Lower bounds from spin-reflection positivity for an acyclic C₁₂H₁₄ non-Kekulé diradical in the Pariser–Parr–Pople model

The molecule is C₁₂H₁₄, with the SMILES [CH2]C(=C)C=CC=CC=CC([CH2])=C. Its 12 carbons, numbered in that order, have one π orbital each, and the 11 bonds are 1–2–3, 4–5–…–11, 2–4 and 10–12. The Hamiltonian is H = −t Σ hᵢⱼ + U Σ nᵢ↑nᵢ↓ + Σ Vᵢⱼ(nᵢ − 1)(nⱼ − 1), where hᵢⱼ = Σσ (c†ᵢσ cⱼσ + h.c.) hops along a bond. Here t = 2.4 eV and U = 8 eV. The geometry is idealized as flat, with bonds of 1.4 Å and 120° angles; 1–2–4–5, 2–4–5–6, 4–5–6–7, 5–6–7–8, 6–7–8–9, 7–8–9–10 and 8–9–10–12 are trans. The last sum has each pair of atoms once. At r Å apart, Vᵢⱼ is the screened form U/(2√(1 + 0.6117r²)) rounded to 0.01 eV, which at the shortest distances gives 2.70 eV at 1.40 Å, 1.87 eV at 2.42 Å and 1.66 eV at 2.80 Å.

E(M) is the lowest energy of this finite lattice model with 12 π electrons and Sᶻ = M, that is, with total spin at least M. We certify these energies and the spin gap.

Bounds are rounded outwards (lower ones down, upper ones up), unless marked ≈. Differences and percentages come from the printed numbers, and errors marked < are rounded up.

Atoms 1, 3, 4, 6, 8 and 10 form one sublattice, against six in the other, and we start from half the difference, M = 0. Exchange particles and holes for the down spins, with a sign on one sublattice. A state becomes a 924×924 matrix W, indexed by the occupations a of six up electrons and b of six down holes. H acts as L(W) = TW + WT + D∘W, where T is the spinless hopping, ∘ multiplies entries, and D(a, b) = ½Σᵢⱼ Vᵢⱼ(aᵢ − bᵢ)(aⱼ − bⱼ) with Vᵢᵢ = 8 eV. Moving one electron from atom 1 to 2 costs D = 8 − 2.7 = 5.3 eV. The matrix V has no eigenvalue below 4.74 eV, so the cross term −a·Vb is minus a Gram matrix.

Replacing a Hermitian W by |W| can't raise that term and changes no other, so some lowest state has W₀ ⪰ 0 (Lieb). If W ≻ 0 and L(W) ⪰ eW, then E(0) tr(W₀W) = tr(W₀L(W)) ≥ e tr(W₀W). This matrix form of Barta's bound needs only 924×924 factorizations for 853,776 amplitudes. The Hückel levels are ±4.800, ±4.511, ±3.677, ±2.400, ±0.834 and 0 (twice) eV. W = 1 has L(W) = 2T, so the lowest six give e ≈ 2×(−16.222) = −32.444 eV. The best determinant found gives −18.67921 eV and a converged Lanczos vector −20.38073 eV. Errors below are measured from the latter, as shares of the correlation energy between the two, 1.70152 eV.

The matrix exp(−βT) is a projected spin-density-wave state, and multiplying its entries by exp(−gD), a Jastrow factor, keeps it positive (β and g are in 1/eV). With tr W² = 1 and δ = 10⁻⁷ added to the diagonal, the largest e and the Rayleigh quotient bracket E(0) (a dash is below −100):

β | g = 0 | g = 0.02 | g = 0.05 | g = 0.07 | g = 0.1
0.2 | [−23.0, −16.9] | [−23.4, −16.2] | [−24.2, −15.1] | [−24.8, −14.2] | [−25.5, −12.8]
0.4 | [–, −19.1] | [−57, −19.41] | [−22.0, −19.3] | [−22.0, −19.0] | [−22.7, −18.1]
0.5 | [–, −18.9] | [−87, −19.49] | [−26.4, −19.83] | [−21.5, −19.73] | [−22.1, −19.1]
1 | [–, −17.9] | [–, −18.8] | [−53, −19.78] | [−39, −20.06] | [−29.5, −20.02]
2 | [–, −17.4] | [–, −18.4] | [−82, −19.46] | [−64, −19.84] | [−49, −19.93]
5 | [–, −17.1] | [–, −18.2] | [–, −19.2] | [−79, −19.68] | [−60, −19.82]

The best lower bound here, at β = 0.5 and g = 0.07, errs by 66%, and the best upper bound, at β = 1 and g = 0.07, by 19%. The latter state's own lower bound is worse than that of W = 1. Lanczos vectors grown from W = 1 needn't be positive, so δ is tuned for their lower bounds.

steps | least eigenvalue of W | δ | E(0) ≥ | error | E(0) ≤ | error
4 | −0.02 | 0.1 | −26.02 | 331% | −16.968 | 201%
8 | −0.006 | 0.03 | −22.13 | 103% | −20.001 | 22%
12 | −0.002 | 0.03 | −23.88 | 206% | −20.290 | 5.3%
16 | −9×10⁻⁴ | 0.01 | −23.01 | 155% | −20.362 | 1.1%
24 | −10⁻⁴ | 0.001 | −21.35 | 57% | −20.38000 | 0.043%
32 | −10⁻⁶ | 10⁻⁴ | −20.451 | 4.1% | −20.38073 | <0.0006%

After 95 Lanczos steps, W's eigenvalues begin 0.595, 0.595, 0.196, 0.196 and 0.158, and four of the 924 are below 10⁻⁷. With δ = 10⁻⁹ it proves −20.38074 ≤ E(0) ≤ −20.38073 eV, in 13 s. Other sectors go the same way.

M | size of W | free electrons | E(M) ≥ | E(M) ≤ | E(M) − E(M − 1)
0 | 924 | −32.444 | −20.3808 | −20.3807 | –
1 | 792 | −32.444 | −20.3536 | −20.3535 | [0.0271, 0.0273]
2 | 495 | −30.776 | −19.4586 | −19.4585 | [0.8949, 0.8951]
3 | 220 | −25.976 | −16.2855 | −16.2854 | [3.1730, 3.1732]
4 | 66 | −18.622 | −11.4846 | −11.4845 | [4.8008, 4.8010]
5 | 12 | −9.600 | −5.7695 | −5.7694 | [5.7150, 5.7152]
6 | 1 | 0.000 | 0.0000 | 0.0000 | [5.7694, 5.7695]

So the ground state is a singlet, and the lowest state of higher spin is 0.0271 to 0.0273 eV above it, against 0.000 eV for free electrons.